A ground-state bootstrap for a spin-½ chain with XXZ, ZXX and XX terms

Each site n ∈ ℤ has a spin ½, with Pauli matrices Xₙ, Yₙ, Zₙ, and

H = Σₙ [XₙXₙ₊₁Zₙ₊₂ + ZₙXₙ₊₁Xₙ₊₂ + 1.5 XₙXₙ₊₁].

Without a trial state, bound ⟨ZₙXₙ₊₁Xₙ₊₂⟩ and the energy per site, e, in every translation-invariant ground state.

Bounds are rounded outwards (lower ones down, upper ones up). Widths and percentages come from the printed bounds.

A ground state is stationary and no local operator A can lower its energy, so ⟨[H, A]⟩ = 0 and ⟨A†[H, A]⟩ ≥ 0. Here

[H, Xₙ] = 2i(Xₙ₋₂Xₙ₋₁Yₙ + YₙXₙ₊₁Xₙ₊₂),
[H, Yₙ] = 2i(1.5Xₙ₋₁Zₙ + 1.5ZₙXₙ₊₁ − Xₙ₋₂Xₙ₋₁Xₙ + Zₙ₋₂Xₙ₋₁Zₙ + Xₙ₋₁ZₙZₙ₊₁ + Zₙ₋₁ZₙXₙ₊₁ − XₙXₙ₊₁Xₙ₊₂ + ZₙXₙ₊₁Zₙ₊₂),
[H, Zₙ] = 2i(−1.5Xₙ₋₁Yₙ − 1.5YₙXₙ₊₁ − Zₙ₋₂Xₙ₋₁Yₙ − Xₙ₋₁YₙZₙ₊₁ − Zₙ₋₁YₙXₙ₊₁ − YₙXₙ₊₁Zₙ₊₂).

A semidefinite program over locally translation-invariant density matrices on four spins gives only ⟨ZₙXₙ₊₁Xₙ₊₂⟩ ≤ 0.708. Each line adds one equation, or the real part of one inequality, rescaled and with its strings translated to the origin. It was picked for its gain and brevity, from up to 12 violated ones tried at that step. Its value at the previous optimum and the program's new bound follow.
- A = Z₁ + 2iY₁X₂: ⟨8Z₁ + 15X₁X₂ + 6X₁X₃ + 10X₁X₂Z₃ + 18Z₁X₂X₃ + 4Z₁X₂X₄⟩ ≤ −6 (was 12.73), and now ⟨ZₙXₙ₊₁Xₙ₊₂⟩ ≤ 0.363.
- A = X₂ − Z₁X₂ − iZ₁Y₂: ⟨4X₁X₂ + 7Z₁X₂X₃ + 2Z₁X₃X₄ − 2Z₁X₂X₃Z₄ − 2Z₁Z₂X₃X₄⟩ ≤ 0 (was 2.28), and now ⟨ZₙXₙ₊₁Xₙ₊₂⟩ ≤ 0.307.
- A = 3X₁ + iY₁: ⟨3X₁X₂ − 4X₁X₂Z₃ − 4Z₁X₂X₃⟩ ≥ 0 (was −1.43), and now ⟨ZₙXₙ₊₁Xₙ₊₂⟩ ≤ 0.298.
- A = Z₁X₂ + iZ₁Y₂: ⟨4X₁X₂ − X₁X₂Z₃ + 6Z₁X₂X₃ − 2Z₁X₂X₃Z₄⟩ ≤ 0 (was 0.65), and now ⟨ZₙXₙ₊₁Xₙ₊₂⟩ ≤ 0.275.

Starting afresh from e ≤ 2.062:
- A = 2Z₂ + iX₁Y₂: ⟨8Z₁ + 15X₁X₂ + 6X₁X₃ + 12X₁X₂Z₃ + 10Z₁X₂X₃ + 4X₁X₃Z₄⟩ ≤ −6 (was 30.41), and now e ≤ 0.179.
- A = Z₂ − iY₁X₂: ⟨6X₁X₂ − 3Z₁Z₂ + 4X₁X₂Z₃ + 2X₁Z₂X₃ + 6Z₁X₂X₃ − 4Z₁Z₂Z₃⟩ ≤ 0 (was 2.57), and now e ≤ 0.097.
- A = X₁X₂ + 2Y₁Y₂ + Z₁Z₂: ⟨15X₁X₂ − 12X₁X₃ + 12X₁X₂Z₃ − 4X₁Z₂X₃ + 12Z₁X₂X₃ − 4X₁X₂Z₄ − 4Z₁X₂X₄ − 4X₁X₃Z₄ − 4Z₁X₃X₄⟩ ≤ 0 (was 4.34), and now e ≤ 0.051.
The short conditions tried left ⟨ZₙXₙ₊₁Xₙ₊₂⟩ ≥ −0.708 almost or wholly unchanged.

The state may be averaged over complex conjugation and over the Pauli strings that commute with H, which settles many equations. With the remaining ones that fit the window (for single strings A within it), and the inequalities of all A on k adjacent spins, the bounds are as follows. Widths are those of e, relative to the estimate |e| ≈ 1.98206 from the trial state below.

spins | k | equations | ⟨ZₙXₙ₊₁Xₙ₊₂⟩ | e | width / |e| | time
3 | 1 | 0 | −1 to 1 | −2.369 to 0.001 | 120% | 0.06 s
4 | 2 | 2 | −0.708 to 0.155 | −2.062 to 0.001 | 104% | 0.1 s
5 | 3 | 10 | −0.538 to −0.325 | −1.988 to −1.080 | 46% | 0.6 s
6 | 3 | 46 | −0.507 to −0.340 | −1.9835 to −1.197 | 40% | 7 s

A matrix-product state of bond dimension 32 has ⟨ZₙXₙ₊₁Xₙ₊₂⟩ = −0.3803 and proves e ≤ −1.98206. On six spins:

conditions | ⟨ZₙXₙ₊₁Xₙ₊₂⟩
equations only | −0.525 to 0.525
equations, k = 1 | −0.525 to 0.504
equations, k = 2 | −0.525 to 0.086
equations, k = 3 | −0.507 to −0.340
e ≤ −1.98206 only | −0.399 to −0.369
equations, k = 3, e ≤ −1.98206 | −0.3846 to −0.3800

The interval from commutators, of width 0.167, is 5.6 times wider than the one from the trial energy, of width 0.030. On six spins positivity alone gives e ≥ −1.9835, and commutators add nothing to these digits. Without a trial state, the best bounds are −0.507 ≤ ⟨ZₙXₙ₊₁Xₙ₊₂⟩ ≤ −0.340 and −1.9835 ≤ e ≤ −1.197. They come from the first table's row for six spins. The programs' certificates are not printed.